A one-dimensional cluster A₂BC with contact forces

The real line holds two bosons A of mass 4, one particle B of mass 1 and one particle C of mass 2. H = Σpᵢ²/2mᵢ + Σgᵢⱼδ(xᵢ − xⱼ) over six pairs (ħ = 1), where g(AA) = −4, g(AB) = 0, g(AC) = −1 and g(BC) = −4. Is A₂BC stable, and where is the bottom E of its spectrum?

Decimal bounds, including those on the margin of stability, are rounded outwards (lower ones down, upper ones up). Percentages come from the printed bounds.

A pair of reduced mass μ has the cusp exp(−κ|x|), with κ = −μg: κ(AA) = 4 × 2 = 8, κ(AB) = 0 × 4/5 = 0, κ(AC) = 1 × 4/3 = 4/3 and κ(BC) = 4 × 2/3 = 8/3. So A₂ is bound at −½ × 8 × 4 = −16, AC is bound at −½ × 4/3 × 1 = −2/3 and BC is bound at −½ × 8/3 × 4 = −16/3.

Hall–Post: the internal kinetic energy is the sum of the pairs' relative ones with weights (mᵢ + mⱼ)/11, and each weight divides that pair's energy. That gives E ≥ −16/(8/11) − 2 × (2/3)/(6/11) − (16/3)/(3/11) = −44.

Barta: E is at least the least Hψ/ψ of any positive ψ. The product ψ of the six cusps cancels every δ, and decays in each gap at the rate a = Σκ of the pairs spanning it. With vᵢ = −∂ᵢ ln ψ/mᵢ, the six orderings up to reflection have
ordering | a | v | Hψ/ψ = −Σ½mv² | probability
AABC | 28/3, 8/3, 16/3 | −7/3, 5/3, −8/3, 8/3 | −98/9 − 50/9 − 32/9 − 64/9 = −244/9 | 7/32
AACB | 28/3, 8/3, 8/3 | −7/3, 5/3, 0, 8/3 | −98/9 − 50/9 − 32/9 = −20 | 7/16
ABAC | 28/3, 12, 16/3 | −7/3, −8/3, 5/3, 8/3 | −98/9 − 32/9 − 50/9 − 64/9 = −244/9 | 7/144
ABCA | 28/3, 12, 28/3 | −7/3, −8/3, 4/3, 7/3 | −98/9 − 32/9 − 16/9 − 98/9 = −244/9 | 1/36
ACAB | 28/3, 12, 8/3 | −7/3, −4/3, 7/3, 8/3 | −98/9 − 16/9 − 98/9 − 32/9 = −244/9 | 7/72
BAAC | 8/3, 12, 16/3 | −8/3, −7/3, 5/3, 8/3 | −32/9 − 98/9 − 50/9 − 64/9 = −244/9 | 49/288
The least value, in AABC, ABAC, ABCA, ACAB and BAAC, proves E ≥ −244/9 ≥ −27.1112. The probabilities go as 1/Πa, and averaging gives E ≤ −24.

The v need not be a gradient. Squaring ∂ᵢ + mᵢvᵢ proves E ≥ −max Σ½mv² whenever the separation speeds of two neighbours, before and after their exchange, add up to at least −2g: 8 for AA, 0 for AB, 2 for AC and 8 for BC. The optimum rounds to this, with v reversed and negated in mirror images.
ordering | v | Σ½mv²
AABC | −2.34, 1.66, −2.08, 2.42 | 24.482
AACB | −2.55, 1.45, 0.3, 3.8 | 24.52
ABAC | −2.28, −2.24, 1.5, 2.66 | 24.4812
ABCA | −2.19, −2.65, 1.35, 2.19 | 24.51815
ACAB | −2.32, −0.99, 2.16, 2.62 | 24.5083
BAAC | −2.27, −2.31, 1.69, 2.36 | 24.53045
In AACB, for instance, AA has 2 × 4 = 8, AC has −1.15 + 3.15 = 2 with ACAB and CB has 3.5 + 4.5 = 8 with AABC. Hence E ≥ −24.53045.

For an upper bound, let the rate in a gap depend freely on the two groups that it separates: a = 9.6 for A–ABC, 3.1 for B–A₂C, 5.2 for C–A₂B, 3.4 for A₂–BC and 11.9 for AB–AC.
ordering | probability, rounded to sum to 1 | v | Σ½mv² | contacts Σga
AABC | 0.2231 | −2.4, 1.55, −1.8, 2.6 | 24.71 | −38.4 − 20.8 = −59.2
AACB | 0.3743 | −2.4, 1.55, 0.15, 3.1 | 21.15 | −38.4 − 3.4 − 12.4 = −54.2
ABAC | 0.0638 | −2.4, −2.3, 1.675, 2.6 | 26.54 | −5.2
ABCA | 0.0345 | −2.4, −2.3, 1.15, 2.4 | 27.01 | −47.6 − 9.6 = −57.2
ACAB | 0.1069 | −2.4, −1.15, 2.2, 3.1 | 27.33 | −9.6 − 11.9 = −21.5
BAAC | 0.1974 | −3.1, −2.2, 1.675, 2.6 | 26.86 | −47.6 − 5.2 = −52.8
The unrounded entries give E ≤ −24.2456, and sums of 3, 8 and 24 such functions, with identical particles told apart and then symmetrized, give −24.2879, −24.3394 and −24.3542 (0.98 s).

Against E ≤ −24.3542, relative gaps are 81% for Hall–Post, 11% for Barta and 0.64% for the unrounded v, whose bound is −24.5096 (10 ms). Uncertified, the optimum's multipliers (and the trial state) give probability 0.308 (0.346) to AACB, 0.241 (0.222) to AABC and 0.236 (0.222) to BAAC, the trial state's three likeliest orderings, while ⟨δ⟩ is 8.12 (8.10) for AA, 1.52 (1.66) for AB, 2.78 (2.69) for AC and 2.75 (2.73) for BC.

The same bound on the fragments gives thresholds of −64/3 for A₂ + BC, at least −18.7018 for B + A₂C, at least −16.0001 for C + A₂B, at least −6.1598 for A + ABC and −2/3 for AB + AC. So A₂BC is stable, by at least 3.0208 and at most 3.1763, against A₂ + BC.